Sturmian bounds for He₂H₆⁹⁺ as a piece of the square lattice

Nuclei 1–8, of charges 2, 1, 1, 1, 2, 1, 1, 1, are fixed in the xy plane at (0,2), (1,0), (1,1), (1,2), (1,3), (2,1), (2,2) and (3,2). An electron in ℝ³, at distances r₁, …, r₈ from them, has H = −½Δ − 2/r₁ − 1/r₂ − 1/r₃ − 1/r₄ − 2/r₅ − 1/r₆ − 1/r₇ − 1/r₈ in atomic units. We enclose its ground energy E.

Bounds are rounded outwards (lower ones down, upper ones up), and the ratios Mv/v up for E's lower bound and down for its upper one. Gaps and percentages of −E come from the printed bounds.

The point group C₂v makes the sites within {1,5}, {2,8} and {3,7} equivalent. The table gives the distances Rᵢⱼ, the potential of the other charges Zⱼ, and ⟨H⟩ (rounded up) in each nucleus's own 1s orbital. Distances, overlaps and matrices are shown rounded, but used unrounded.
site | to 1 | to 2 | to 3 | to 4 | to 5 | to 6 | to 7 | to 8 | Σ Zⱼ/Rᵢⱼ | 1s energy
1 | 0 | 2.24 | 1.41 | 1 | 1.41 | 2.24 | 2 | 3 | 4.85 | −6.76
2 | 2.24 | 0 | 1 | 2 | 3 | 1.41 | 2.24 | 2.83 | 4.57 | −4.60
3 | 1.41 | 1 | 0 | 1 | 2 | 1 | 1.41 | 2.24 | 6.57 | −5.88
4 | 1 | 2 | 1 | 0 | 1 | 1.41 | 1 | 2 | 7.71 | −6.42
6 | 2.24 | 1.41 | 1 | 1.41 | 2.24 | 0 | 1 | 1.41 | 5.91 | −5.50
Site 1 gives E ≤ −6.76, and merging all 10 units of charge gives E ≥ −50.

In the inner product of −½Δ + k²/2, k/rᵢ = Σₙ Pᵢₙ/n, where Pᵢₙ projects on the n² Sturmians of shell n about site i (hydrogen orbitals, all with exponent k). So H ≥ −k²/2 exactly when K = Σ ZᵢPᵢₙ/n is at most k (Birman–Schwinger). Past shell N, replacing 1/n by 1/(N+1) raises K and gives a lower bound on E, while replacing it by 0 gives an upper bound. As Σₙ Pᵢₙ = 1, either leaves a finite matrix.

For N = 1, K ≤ 5 + ½Σ ZᵢPᵢ₁, and that sum's nonzero eigenvalues are those of Mᵢⱼ = S(Rᵢⱼ)Zⱼ, with the overlap S(R) = (1+kR)e^(−kR). For a positive v, the top one lies between the least and greatest (Mv)ᵢ/vᵢ (Collatz–Wielandt). At k = 6.1, S(1) = 0.016, S(1.41) = 0.0017 and the rest are under 0.0005. Here are M, with its columns summed over equivalent sites, and a v:
M | 1,5 | 2,8 | 3,7 | 4 | 6 | v | Mv/v
1 | 2.003 | <0.001 | 0.002 | 0.016 | <0.001 | 1 | 2.022
2 | <0.001 | 1.000 | 0.016 | <0.001 | 0.002 | 1 | 1.018
3 | 0.004 | 0.016 | 1.002 | 0.016 | 0.016 | 1 | 1.054
4 | 0.064 | <0.001 | 0.032 | 1 | 0.002 | 1 | 1.098
6 | <0.001 | 0.003 | 0.032 | 0.002 | 1 | 1 | 1.038
So K ≤ 5 + 2.022/2 ≤ 6.1, and E ≥ −18.605.
For the upper bound, K ≥ Σ ZᵢPᵢ₁. At k = 2.55, S(1) = 0.277, S(1.41) = 0.125, S(2) = 0.037, S(2.24) = 0.022, S(2.83) = 0.0061 and S(3) = 0.0041. Here are M, with its columns summed over equivalent sites, and a v:
M | 1,5 | 2,8 | 3,7 | 4 | 6 | v | Mv/v
1 | 2.250 | 0.026 | 0.162 | 0.277 | 0.022 | 7 | 2.567
2 | 0.053 | 1.006 | 0.300 | 0.037 | 0.125 | 1 | 2.749
3 | 0.325 | 0.300 | 1.125 | 0.277 | 0.277 | 3 | 2.721
4 | 1.109 | 0.074 | 0.554 | 1 | 0.125 | 6 | 2.624
6 | 0.090 | 0.250 | 0.554 | 0.125 | 1 | 2 | 2.645
So K reaches 2.567 ≥ 2.55, and E ≤ −3.25125.

More shells, with k tuned, give these bounds in interval arithmetic. Only functions invariant under C₂v are needed, as the ground state is positive.
N | functions | tail 10/(N+1) | lower | upper | gap/(−E) | time
1 | 5 | 5 | −18.1 | −3.3 | 189% | 70 ms
2 | 18 | 10/3 | −11.1 | −4.8 | 80% | 70 ms
3 | 44 | 5/2 | −8.82 | −6.22 | 33% | 40 ms
4 | 86 | 2 | −8.18 | −7.09 | 14% | 70 ms
6 | 236 | 10/7 | −7.92 | −7.70 | 2.8% | 0.2 s
8 | 500 | 10/9 | −7.881 | −7.810 | 0.91% | 0.3 s
12 | 1498 | 10/13 | −7.863 | −7.841 | 0.28% | 3.6 s
13 | 1869 | 5/7 | −7.862 | −7.844 | 0.23% | 5.8 s
From N = 8 to 13 the gap falls like N^−2.8. The upper bound passes site 1's −6.76 by N = 4. An uncertified Ritz calculation in 398 Gaussians gives −7.855.

A cut only misprices the weight beyond it. Here, uncertified, are the N = 13 trial state's weights ⟨Pᵢₙ⟩ in percent, the Gaussians' ⟨1/rᵢ⟩ = −∂E/∂Zᵢ, and the same derivative of the N = 2 lower bound.
site | n=1 | 2 | 3 | 4 | 5 | 6 | 7 | n>7 | ⟨1/rᵢ⟩ | at N=2
1 | 18.7 | 25.2 | 29.9 | 18.7 | 4.7 | 1.1 | 0.5 | 1.2 | 1.16 | 2.97
2 | 0.2 | 1.7 | 7.4 | 18.4 | 27.2 | 23.7 | 11.2 | 10.2 | 0.485 | 1.49
3 | 7.6 | 20.8 | 32.5 | 25.0 | 8.2 | 2.0 | 1.1 | 2.8 | 0.904 | 1.49
4 | 37.6 | 40.4 | 16.6 | 2.3 | 1.7 | 0.4 | 0.2 | 0.8 | 1.56 | 1.64
6 | 2.4 | 9.4 | 21.2 | 27.6 | 21.9 | 10.0 | 2.6 | 4.9 | 0.673 | 1.49
So ⟨−½Δ⟩ ≈ −7.855 + 4×1.16 + 2×0.485 + 2×0.904 + 1.56 + 0.673 ≈ 1.8. Cutting only some sites from 8 shells to 2 drops the lower bound from −7.881 to −8.669 for {2,8} (10% of −E), −8.280 for {1,5} (5.1%), −8.190 for {3,7} (3.9%), −8.133 for {6} (3.2%) and −7.908 for {4} (0.34%).

Multiplying every length by t, at N = 8, with the nuclear repulsion U ≥ 27.64/t:
t | E | gap/(−E) | E + U at least
0.25 | [−20.814, −20.796] | 0.087% | 89.7
0.5 | [−13.189, −13.160] | 0.22% | 42.0
0.75 | [−9.805, −9.760] | 0.46% | 27.0
1 | [−7.881, −7.810] | 0.91% | 19.7
1.25 | [−6.65, −6.53] | 1.8% | 15.4
1.5 | [−5.81, −5.62] | 3.4% | 12.6
2 | [−4.86, −4.39] | 11% | 8.96
E rises with t (Lieb–Simon), so each row's lower bound holds out to the next, starting from −50 at t = 0. That keeps E + U above He⁺'s −2 for all t ≤ 2.